Model of an ion on its first red and second blue sidebands: sixth level of a sector

A doublet (σz = ±1, σ₊ = σ₋† = |↑⟩⟨↓|) couples to an untruncated oscillator a. In units of a's quantum,
H = a†a + 2.5σz + 0.2(aσ₊ + a†σ₋) + 0.4(a†²σ₊ + a²σ₋).
Enclose the sixth-lowest eigenvalue E among the states that H connects to |0,↑⟩ (no quanta).

Bounds are rounded outwards (lower ones down, upper ones up). Gaps come from the printed numbers.

a²σ₋ annihilates |0,↑⟩, and a†σ₋ and a†²σ₊ alternately generate |0,↑⟩, |1,↓⟩, |3,↑⟩, |4,↓⟩, |6,↑⟩, …. In this chain d(n) = ⟨n|H|n⟩ and β(n) = ⟨n−1|H|n⟩², counting sites from 0.
|3j,↑⟩: d(2j) = 3j + 2.5, β(2j) = 0.16(3j)(3j−1).
|3j+1,↓⟩: d(2j+1) = (3j+1) − 2.5 = 3j − 1.5, β(2j+1) = 0.04(3j+1).
Thus d = 2.5, −1.5, 5.5, 1.5, 8.5, 4.5, 11.5, 7.5, … and β = 0, 0.04, 0.96, 0.16, 4.8, 0.28, 11.52, 0.4, ….

For any weight q > 0, a link can lower the energy by at most qψ(n)² + (β/q)ψ(n−1)², by a completed square. So H ≥ diag R, with R(n) = d(n) − q(n) − β(n+1)/q(n+1) and q(0) = 0. For the tail, q(2j) = 0.64(3j) and q(2j+1) = 0.1(3j+1) give
R(2j) = 3j + 2.5 − 0.64(3j) − 0.4 = 1.08j + 2.1,
R(2j+1) = 3j − 1.5 − 0.1(3j+1) − 0.25(3j+2) = 1.95j − 2.1.
Beyond site 8, R(n) ≥ R(9) = 5.7 ≥ x = 5.661, so there the pivots of H − x, eliminated inwards by p(n) = d(n) − x − β(n+1)/p(n+1), are at least q(n). From q(9) = 1.3, rounding down:
p(8): 8.839 − 0.52/1.3 → 8.439
p(7): 1.839 − 21.12/8.439 → −0.664
p(6): 5.839 + 0.4/0.664 → 6.441
p(5): −1.161 − 11.52/6.441 → −2.95
p(4): 2.839 + 0.28/2.95 → 2.933
p(3): −4.161 − 4.8/2.933 → −5.798
p(2): −0.161 + 0.16/5.798 → −0.134
p(1): −7.161 + 0.96/0.134 → 0.003
p(0): −3.161 − 0.04/0.003 → −16.495
With five negative pivots, Sylvester's law of inertia allows at most five levels below x, so E ≥ 5.661.

Cutting the chain after site 8 can only raise each level (Ritz). At x = 5.663, rounding up:
p(8): 8.837 → 8.837
p(7): 1.837 − 21.12/8.837 → −0.552
p(6): 5.837 + 0.4/0.552 → 6.562
p(5): −1.163 − 11.52/6.562 → −2.918
p(4): 2.837 + 0.28/2.918 → 2.933
p(3): −4.163 − 4.8/2.933 → −5.799
p(2): −0.163 + 0.16/5.799 → −0.135
p(1): −7.163 + 0.96/0.135 → −0.051
p(0): −3.163 + 0.04/0.051 → −2.378
Six are negative, so E < 5.663.

Likewise, with more digits and enough sites to converge, for levels 1 to 7:
level | uncoupled | lower | upper
1 | −1.5 | −1.6452 | −1.6451
2 | 1.5 | 0.8333 | 0.8334
3 | 2.5 | 2.5092 | 2.5093
4 | 4.5 | 3.0735 | 3.0736
5 | 5.5 | 5.1685 | 5.1686
6 | 7.5 | 5.6618 | 5.6619
7 | 8.5 | 7.1743 | 7.1744
Levels 5 and 6 stay at least 0.493 apart.

Levels 5 to 7 have the mean spacing D ≈ 1.00. Each row is a separate certificate, whose pivots keep more digits than the worked ones.
last site kept | lower (pivots) | upper (chain cut there) | gap/D | time
5 | 3.75 (tail) | 9.19 | 5.4 | 4 ms
6 | 3.75 (tail) | 9.16 | 5.4 | 4 ms
7 | 5.66 | 7.45 | 1.8 | 4 ms
8 | 5.6618740 | 5.6618770 | 3.0e-6 | 4 ms
9 | 5.6618741 | 5.6618761 | 2.0e-6 | 4 ms
10 | 5.661874888 | 5.661874980 | 9.2e-8 | 5 ms
(tail): set by the least R further out.

The uncertified eigenvector's largest weight is 97% on |3,↑⟩, with ⟨a†a⟩ ≈ 2.98 and ⟨σz⟩ ≈ 0.954.